Temple and Lehmann bounds for the Debye-screened Cornell potential for charmonium in the p wave

In the continuum in three dimensions, H = −0.625∇² + V(r), in GeV and GeV⁻¹, for two quarks of mass 1.6, with V(r) = −0.5e^(−0.1r)/r + 2(1 − e^(−0.1r)). Bound the lowest level E with ℓ = 1, using N-term polynomials in r times r² e^(−0.7r) or in r² times r² e^(−0.1r²) as reduced radial functions. Errors are relative to the binding energy below V(∞) = 2.

Bounds are rounded outwards (lower ones down, upper ones up), and Temple's parameter ρ is rounded down. Errors and the gap come from the printed numbers.

Temple's bound, E ≥ ⟨H⟩ − σ²/(ρ − ⟨H⟩) with σ² = ⟨H²⟩ − ⟨H⟩², follows from (H − E)(H − ρ) ≥ 0. It needs a ρ above ⟨H⟩ and no higher than the rest of this sector's spectrum. Interval arithmetic shows V + 1.25/r² ≥ 1.3497 + 0.0189584/sinh²(0.17r) − 1.16597953125 sech²(0.17r). That Pöschl–Teller potential, a constant plus 0.625[α²s(s − 1)/sinh²(αr) − α²b(b + 1) sech²(αr)] with α = 0.17, s = 1.64 and b = 7.55, adds 0.625[−α²(b − s − 2n)²] to that constant for n nodes. It therefore has its second level at 1.3497 + 0.625[−(0.17·3.91)²] ≈ 1.0736, so take ρ = 1.07. For reference, node counting gives 0.74222775 < E < 0.74222776. The tables give the N-term Ritz upper bound, that state's variance and Temple bound, and Lehmann's lower bound. Brackets give errors from the middle of the node count's interval.

For u = r² e^(−0.7r), Hu/u = 1.75/r + 1.69375 − 0.5e^(−0.1r)/r − 2e^(−0.1r). ⟨1/r⟩ = 7/20 = 0.35, ⟨e^(−0.1r)/r⟩ = 67228/253125 ≈ 0.265592099 and ⟨e^(−0.1r)⟩ = 537824/759375 ≈ 0.708245597, so ⟨H⟩ ≈ 0.75696276. The square is 3.0625/r² + 5.928125/r + 2.8687890625 − 1.75e^(−0.1r)/r² − 8.69375e^(−0.1r)/r − 6.775e^(−0.1r) + 0.25e^(−0.2r)/r² + 2e^(−0.2r)/r + 4e^(−0.2r), so ⟨H²⟩ ≈ 0.50020833 + 2.07484375 + 2.86878906 − 0.23239309 − 2.30899131 − 4.79836392 + 0.02735514 + 0.41032715 + 2.05163574 ≈ 0.5934109 and σ² ≈ 0.0204183. Temple subtracts 0.0204183/0.313037 ≈ 0.06523.
With u normalized and ru added, the matrices of 1, H and H² are S ≈ [[1, 3.57143], [3.57143, 15.3061]], H ≈ [[0.756963, 2.72335], [2.72335, 12.7328]] and G ≈ [[0.593411, 2.07719], [2.07719, 11.0152]]. From the unrounded entries, Ritz's equation is λ² − 1.90766λ + 0.870877 ≈ 0. Lehmann's bound, the best Temple bound in the span, is the root below ρ of det(G − ρH − λ(H − ρS)), here λ² − 3.57556λ + 2.08680 ≈ 0.
N | Ritz | its σ² | its Temple bound | Lehmann
1 | 0.757 (1.2%) | 0.0204 | 0.691 (4.1%) | 0.691 (4.1%)
2 | 0.757 (1.2%) | 0.0236 | 0.681 (4.9%) | 0.7345 (0.61%)
3 | 0.74515 (0.23%) | 0.003105 | 0.7355 (0.53%) | 0.7412 (0.082%)
4 | 0.74242 (0.015%) | 0.000690 | 0.7403 (0.15%) | 0.74149 (0.059%)
6 | 0.742289 (0.0049%) | 0.0001964 | 0.74168 (0.044%) | 0.74206 (0.013%)
8 | 0.74222867 (0.000073%) | 9.70×10⁻⁶ | 0.742199 (0.0023%) | 0.742216 (0.00093%)
At N = 8 (80 ms), the Ritz state's innermost 1% of probability carries 83% of σ², and its outermost 1% carries 2%. The node count's ρ = 1.088 would take Lehmann's bound to 0.7422217 (0.00048%).

For u = r² e^(−0.1r²), Hu/u = 2.625 − 0.025r² − 0.5e^(−0.1r)/r − 2e^(−0.1r). ⟨r²⟩ = 25/2 = 12.5, ⟨e^(−0.1r)/r⟩ ≈ 0.2513486 and ⟨e^(−0.1r)⟩ ≈ 0.7185056, so ⟨H⟩ ≈ 0.7498145. The square is 6.890625 − 0.13125r² + 0.000625r⁴ − 2.625e^(−0.1r)/r − 10.5e^(−0.1r) + 0.025r e^(−0.1r) + 0.1r²e^(−0.1r) + 0.25e^(−0.2r)/r² + 2e^(−0.2r)/r + 4e^(−0.2r), so ⟨H²⟩ ≈ 6.890625 − 1.640625 + 0.136719 − 0.659790 − 7.544309 + 0.058346 + 0.839786 + 0.020570 + 0.379788 + 2.088617 ≈ 0.569727 and σ² ≈ 0.007505. Temple subtracts 0.007505/0.3202 ≈ 0.02344.
Adding r²u gives S ≈ [[1, 12.5], [12.5, 218.75]], H ≈ [[0.749815, 9.38111], [9.38111, 188.497]] and G ≈ [[0.569727, 7.13289], [7.13289, 171.566]]. From the unrounded entries, Ritz's equation is λ² − 1.88786λ + 0.853320 ≈ 0. Lehmann's is λ² − 2.17409λ + 1.05159 ≈ 0.
N | Ritz | its σ² | its Temple bound | Lehmann
1 | 0.7499 (0.61%) | 0.00750 | 0.726 (1.3%) | 0.726 (1.3%)
2 | 0.7499 (0.61%) | 0.00751 | 0.726 (1.3%) | 0.726 (1.3%)
3 | 0.7436 (0.11%) | 0.00292 | 0.7346 (0.61%) | 0.7366 (0.45%)
4 | 0.7433 (0.085%) | 0.00249 | 0.7356 (0.53%) | 0.7367 (0.44%)
6 | 0.74256 (0.026%) | 0.00131 | 0.7385 (0.30%) | 0.7392 (0.24%)
8 | 0.74238 (0.012%) | 0.000839 | 0.7398 (0.19%) | 0.7401 (0.17%)
At N = 8 (2.1 s), the Ritz state's innermost 1% of probability carries 70% of σ², and its outermost 1% carries 4%.

With ρ = 1.07, the tables give at best 0.742216 ≤ E ≤ 0.74222867, a gap of 0.0010%.